Density-matrix bounds for H₃SiNH⁻ as the Si–N bond stretches, (6e, 6o)

The model geometry is Cs, with these bond lengths in Å: Si–N 1.67; N–H1 1.02; Si–H2, Si–H4 1.55; Si–H3 1.52. Angles: H3–Si–N 110°, H2–Si–N 122°, H1–N–Si 114°. Dihedrals: H2–Si–N–H1 −62°, H3–Si–N–H1 180°. From there Si–N is set to r = 1.4, 1.67, 2, 2.4, 2.8 and 3.3 Å, the pieces moving rigidly. At each point H is the Coulomb Hamiltonian of 6 electrons in the 6 natural orbitals of a ¹A′ CASSCF/cc-pVDZ solution, with 10 inner orbitals (7 a′, 3 a″) kept full. This finite model is defined by its integrals in double precision, and its lower bounds say nothing about the continuum.

Orbitals at 1.67 Å (Cs labels; main atomic weights):
1 (a′): σ(Si–H3); H3 1s 47%, Si 3p 22%, Si 3s 13%
2 (a′): σ(Si–N, N–H, Si–H); N 2p 51%, Si 3p 18%, H1 1s 17%
3 (a′): σ(N–H1); N 2p 62%, H1 1s 21%
4 (a′): σ*(Si–N, N–H1); N 2p 22%, H1 1s 19%, Si 3p 15%, non-valence 16%
5 (a′): σ*(Si–N, N–H1); N 2p 35%, H1 1s 32%
6 (a′): σ*(Si–H3); Si 3p 39%, H3 1s 37%

E(r) is H's lowest singlet eigenvalue, in millihartree (mEh) from −345.663 hartree. The correlation energy will mean its depth below the restricted Hartree–Fock solution of H that is reached from Φ, the closed-shell determinant of these orbitals with most weight in that state. How do the lower bounds hold up along this path, and do MP2 or coupled cluster fall below them?

Energy bounds are rounded outwards (lower ones down, upper ones up), and MP2, CCSD and CCSD(T) energies towards E. The bounds' gaps, and the percentages that follow, come from the printed numbers.

⟨H⟩ is linear in the one- and two-electron density matrices (the moments), so its minimum under conditions that every state obeys is a lower bound, here certified in interval arithmetic. The minimizing moments are called the optimum. With annihilators a, occupations n = a†a and their total N, ⟨B†B⟩ ≥ 0 for any linear combination B of monomials aa (D), a†a† (Q) or a†a (G). For aaa (T1) or a†aa (T2), the three-electron terms cancel in ⟨B†B + BB†⟩ ≥ 0. The moments are spin-invariant, and obey the sum rules ⟨X(N − 6)⟩ = ⟨XS_z⟩ = 0 for X = 1 or a†a.

Full CI gives the trial state Ψ (¹A′), which is numerically exact, so the gaps below are the lower bounds' own slack.
r | natural occupations | weight of Φ | correlation energy | E ≤
1.4 Å | 1.98 1.98 1.98 0.02 0.02 0.01 | 0.97 | 53.2 | 19.496
1.67 Å | 1.98 1.98 1.98 0.02 0.02 0.02 | 0.97 | 55.1 | −54.962
2 Å | 1.98 1.98 1.95 0.05 0.02 0.02 | 0.95 | 63.2 | −18.166
2.4 Å | 1.98 1.97 1.88 0.12 0.02 0.02 | 0.92 | 72.7 | 40.348
2.8 Å | 1.98 1.97 1.83 0.17 0.02 0.02 | 0.89 | 74.8 | 79.059
3.3 Å | 1.98 1.97 1.81 0.19 0.03 0.02 | 0.89 | 70.6 | 109.804

Lower bounds, with each gap as a share of the correlation energy:
r | DQ | DQG | DQG+T1 | DQG+T1+T2
1.4 Å | −73.4 (175%) | 17.811 (3.2%) | 19.148 (0.65%) | 19.439 (0.11%)
1.67 Å | −148.6 (170%) | −56.836 (3.4%) | −55.380 (0.76%) | −55.051 (0.16%)
2 Å | −118.0 (158%) | −20.92 (4.4%) | −18.764 (0.95%) | −18.268 (0.16%)
2.4 Å | −143.2 (252%) | 36.98 (4.6%) | 39.776 (0.79%) | 40.283 (0.089%)
2.8 Å | −223 (404%) | 75.29 (5.0%) | 78.576 (0.65%) | 79.020 (0.052%)
3.3 Å | −280 (552%) | 105.03 (6.8%) | 109.360 (0.63%) | 109.775 (0.041%)
mean seconds | 0.1 | 0.3 | 0.5 | 2.8

Next is the DQG optimum, uncertified. An eigenvalue is the least value of a condition's mean square over B with coefficients of norm 1 (– if above −10⁻⁵).
r | DQG gap | largest difference from Ψ's occupations | T1 eigenvalue | T2 eigenvalue | gap closed by T1
1.4 Å | 1.685 | 0.0014 | −0.0029 | −0.0048 | 79%
1.67 Å | 1.874 | 0.0015 | −0.0025 | −0.0042 | 78%
2 Å | 2.754 | 0.0035 | −0.0034 | −0.0054 | 78%
2.4 Å | 3.368 | 0.0052 | −0.0049 | −0.0073 | 83%
2.8 Å | 3.769 | 0.0052 | −0.0073 | −0.011 | 87%
3.3 Å | 4.774 | 0.0059 | −0.0089 | −0.017 | 91%

At 1.67 Å, Ψ has the leading weights |222000⟩ 0.969, |211110⟩ 0.0077, |220200⟩ 0.0060 (digits are occupations of that point's natural orbitals, in order). The DQG optimum violates T1, for example on orbitals 3 [σ(N–H1)] and 4, 5 [σ*(Si–N, N–H1)]. Take B₁ = a₅↓a₅↑a₃↑ and B₂ = a₄↓a₄↑a₃↑ (braces are anticommutators).
rounded mean of | Ψ | DQG
{B₁†, B₁} = n₃↑n₅↑n₅↓ + (1−n₃↑)(1−n₅↑)(1−n₅↓) = 1 − n₃↑ − n₅↑ − n₅↓ + n₃↑n₅↑ + n₃↑n₅↓ + n₅↑n₅↓ | 0.0114 | 0.0116
{B₂†, B₂} = n₃↑n₄↑n₄↓ + (1−n₃↑)(1−n₄↑)(1−n₄↓) | 0.0014 | 0.0005
{B₁†, B₂} = [n₃↑ + (1−n₃↑)]a†₅↑a†₅↓a₄↓a₄↑ = a†₅↑a†₅↓a₄↓a₄↑ | 0.0031 | 0.0037
In the last column the cross term's size exceeds the Cauchy–Schwarz limit √(0.0116×0.0005) = 0.0024. For B = B₁ − 3B₂, ⟨B†B + BB†⟩ = 0.0116 + 9×0.0005 − 6×0.0037 = −0.0061, against 0.0054 in Ψ. Alone, this 2×2 block gives E ≥ −56.822, closing 0.7% of the gap.

That optimum also violates T2, for example on orbitals 2 [σ(Si–N, N–H, Si–H)], 3 [σ(N–H1)] and 4, 5 [σ*(Si–N, N–H1)]. Take B₁ = a†₄↓a₅↑a₄↑ and B₂ = a†₂↓a₄↑a₃↑.
rounded mean of | Ψ | DQG
{B₁†, B₁} = n₄↑(1−n₄↓)n₅↑ + (1−n₄↑)n₄↓(1−n₅↑) = n₄↓ − n₄↑n₄↓ + n₄↑n₅↑ − n₄↓n₅↑ | 0.0019 | 0.0021
{B₂†, B₂} = (1−n₂↓)n₃↑n₄↑ + n₂↓(1−n₃↑)(1−n₄↑) | 0.0013 | 0.0004
{B₁†, B₂} = −[n₄↑ + (1−n₄↑)]a†₂↓a†₅↑a₄↓a₃↑ = −a†₂↓a†₅↑a₄↓a₃↑ | 0.0012 | 0.0018
In the last column the cross term's size exceeds the Cauchy–Schwarz limit √(0.0021×0.0004) = 0.0009. For B = B₁ − B₂, ⟨B†B + BB†⟩ = 0.0021 + 0.0004 − 2×0.0018 = −0.0011, against 0.0008 in Ψ. Alone, this 2×2 block gives E ≥ −56.826, closing 0.5% of the gap.

At 3.3 Å, where the DQG gap is largest in mEh, Ψ has the leading weights |222000⟩ 0.885, |220200⟩ 0.090, |202020⟩ 0.0093. The DQG optimum violates T2, for example on orbitals 2 [σ(N–H1)], 3 [σ(Si–N)] and 5 [σ*(N–H1)]. For B = a†₃↓a₅↑a₂↑, {B†, B} = n₂↑(1−n₃↓)n₅↑ + (1−n₂↑)n₃↓(1−n₅↑) = n₃↓ − n₂↑n₃↓ + n₂↑n₅↑ − n₃↓n₅↑ has the rounded mean 0.000 in Ψ, but −0.007 in that optimum. Alone, this inequality gives E ≥ 106.59, closing 33% of the gap.

That optimum also violates T1, for example on orbitals 1 [σ(Si–H3)], 3 [σ(Si–N)] and 6 [σ*(Si–H3)]. For B = a₆↓a₃↑a₁↑, {B†, B} = n₁↑n₃↑n₆↓ + (1−n₁↑)(1−n₃↑)(1−n₆↓) = 1 − n₁↑ − n₃↑ − n₆↓ + n₁↑n₃↑ + n₁↑n₆↓ + n₃↑n₆↓ has the rounded mean 0.000 in Ψ, but −0.007 in that optimum. Alone, this inequality gives E ≥ 106.42, closing 29% of the gap.

MP2, CCSD (iterated from the CISD amplitudes) and CCSD(T) are floating-point values for the same H, on the restricted Hartree–Fock solution that Φ relaxes to. A value below a lower bound is marked with the first rung that shows it. Unmarked values lie above E.
r | HOMO–LUMO gap (hartree) | MP2 | CCSD | CCSD(T)
1.4 Å | 1.00 | 32.3 | 19.605 | 19.563
1.67 Å | 1.04 | −40.8 | −54.835 | −54.891
2 Å | 0.75 | 0.1 | −17.92 | −18.046
2.4 Å | 0.50 | 65.9 | 40.98 | 40.515
2.8 Å | 0.40 | 107.7 | 80.33 | 79.140
3.3 Å | 0.34 | 137.5 | 111.70 | 109.615 < DQG+T1+T2
CCSD(T) is below this H's exact energy at 3.3 Å, by at least 109.775 − 109.615 = 0.16 mEh (0.23% of the correlation energy).

One point's lower bound and another's upper bound enclose E(3.3 Å) − E(1.67 Å), which the trial energies put at 164.766.
conditions | at least | at most | width over that
DQG | 105.03 − (−54.962) = 159.992 | 109.804 − (−56.836) = 166.64 | 4.0%
DQG+T1 | 109.360 − (−54.962) = 164.322 | 109.804 − (−55.380) = 165.184 | 0.52%
DQG+T1+T2 | 109.775 − (−54.962) = 164.737 | 109.804 − (−55.051) = 164.855 | 0.072%
DQG proves that 1.67 Å is the lowest of these points in this orbital space, whereas DQ cannot rule out 1.4 Å, 2 Å, 2.4 Å, 2.8 Å or 3.3 Å.